Bazley's bounds for two particles on a 3-sphere, with Lorentzian repulsion

Two spin-½ fermions on the surface of a 3-sphere in ℝ⁴ have H = −½(∇₁² + ∇₂²) + V, with V = 2/(0.25 + r²) along the chord r, for unit radius. E is the lowest level of symmetry ³P°, whose states are functions of r times z₁ − z₂.

Bounds are rounded outwards (lower ones down, upper ones up). Gaps come from the printed numbers.

Write the state as f(r) times the free state with orbital momenta 0 and 1. On f, H = 3/2 + K + V, and means ⟨…⟩ have the weight r⁴(4 − r²)^(1/2) on [0, 2]. Here Krᵏ = ¼k(k + 6) rᵏ − k(k + 3) rᵏ⁻², so Kr² = −10 + 4r² and Kr⁴ = −28r² + 10r⁴. ⟨Krᵏ⟩ = 0 gives ⟨r²⟩ = 5/2, ⟨r⁴⟩ = 7, ⟨r⁶⟩ = 21, ⟨r⁸⟩ = 66 and ⟨r¹⁰⟩ = 429/2.

K has eigenfunctions f₀ = 1, f₁ = 1 − (2/5)r² and f₂ = 1 − r² + (3/14)r⁴, at 0, 4 and 10, and ⟨f₁²⟩ = ⟨1 − (4/5)r² + (4/25)r⁴⟩ = 1 − 2 + 28/25 = 3/25 and ⟨f₂²⟩ = ⟨1 − 2r² + (10/7)r⁴ − (3/7)r⁶ + (9/196)r⁸⟩ = 1 − 5 + 10 − 9 + 297/98 = 3/98. If P projects on the first n, Schwarz's inequality gives Bazley's V ≥ P(PV⁻¹P)⁻¹P. K plus this smaller operator is an n × n matrix with all other levels untouched, so its levels are lower bounds. V⁻¹ = (0.25 + r²)/2 needs
⟨f₀|0.25 + r²|f₀⟩ = ⟨1/4 + r²⟩ = 1/4 + 5/2 = 11/4
⟨f₀|0.25 + r²|f₁⟩ = ⟨1/4 + (9/10)r² − (2/5)r⁴⟩ = 1/4 + 9/4 − 14/5 = −3/10
⟨f₁|0.25 + r²|f₁⟩ = ⟨1/4 + (4/5)r² − (19/25)r⁴ + (4/25)r⁶⟩ = 1/4 + 2 − 133/25 + 84/25 = 29/100
⟨f₀|0.25 + r²|f₂⟩ = ⟨1/4 + (3/4)r² − (53/56)r⁴ + (3/14)r⁶⟩ = 1/4 + 15/8 − 53/8 + 9/2 = 0
⟨f₁|0.25 + r²|f₂⟩ = ⟨1/4 + (13/20)r² − (349/280)r⁴ + (83/140)r⁶ − (3/35)r⁸⟩ = 1/4 + 13/8 − 349/40 + 249/20 − 198/35 = −2/35
⟨f₂|0.25 + r²|f₂⟩ = ⟨1/4 + (1/2)r² − (23/14)r⁴ + (37/28)r⁶ − (327/784)r⁸ + (9/196)r¹⁰⟩ = 1/14.
Normalized, V⁻¹ ≈ [[1.375, −0.4330, 0], [−0.4330, 1.208, −0.4714], [0, −0.4714, 1.167]], which is inverted before rounding.
n = 1 gives the level 2/(11/4) ≈ 0.727 < 4, so E − 3/2 ≥ 0.727.
For n = 2, inverting and adding K gives [[0.8198, 0.2938], [0.2938, 4.9329]], with lowest eigenvalue 2.87635 − √(2.05655² + 0.2938²) ≈ 0.799 < 10, so E − 3/2 ≥ 0.798.
For n = 3, inverting and adding K gives [[0.840, 0.357, 0.144], [0.357, 5.134, 0.458], [0.144, 0.458, 11.042]], with lowest eigenvalue 0.809 < 18, so E − 3/2 ≥ 0.809.

Rayleigh–Ritz in the same functions gives upper bounds. Here are the bounds on E − 3/2, with gaps relative to V's shift of this level, about 0.812.
n | lower | upper | gap
1 | 0.727 | 0.848 | 15%
2 | 0.798 | 0.815 | 2.1%
4 | 0.81131 | 0.81216 | 0.10%
8 | 0.8120852 | 0.8120934 | 0.0010%
16 | 0.8120931160 | 0.8120931180 | 2.5×10⁻⁷%
Inner projections and Rayleigh–Ritz on 12 powers of r, odd ones included (70 ms), give 0.81209311781 ≤ E − 3/2 ≤ 0.81209311797. Altogether 2.31209311781 ≤ E ≤ 2.31209311797.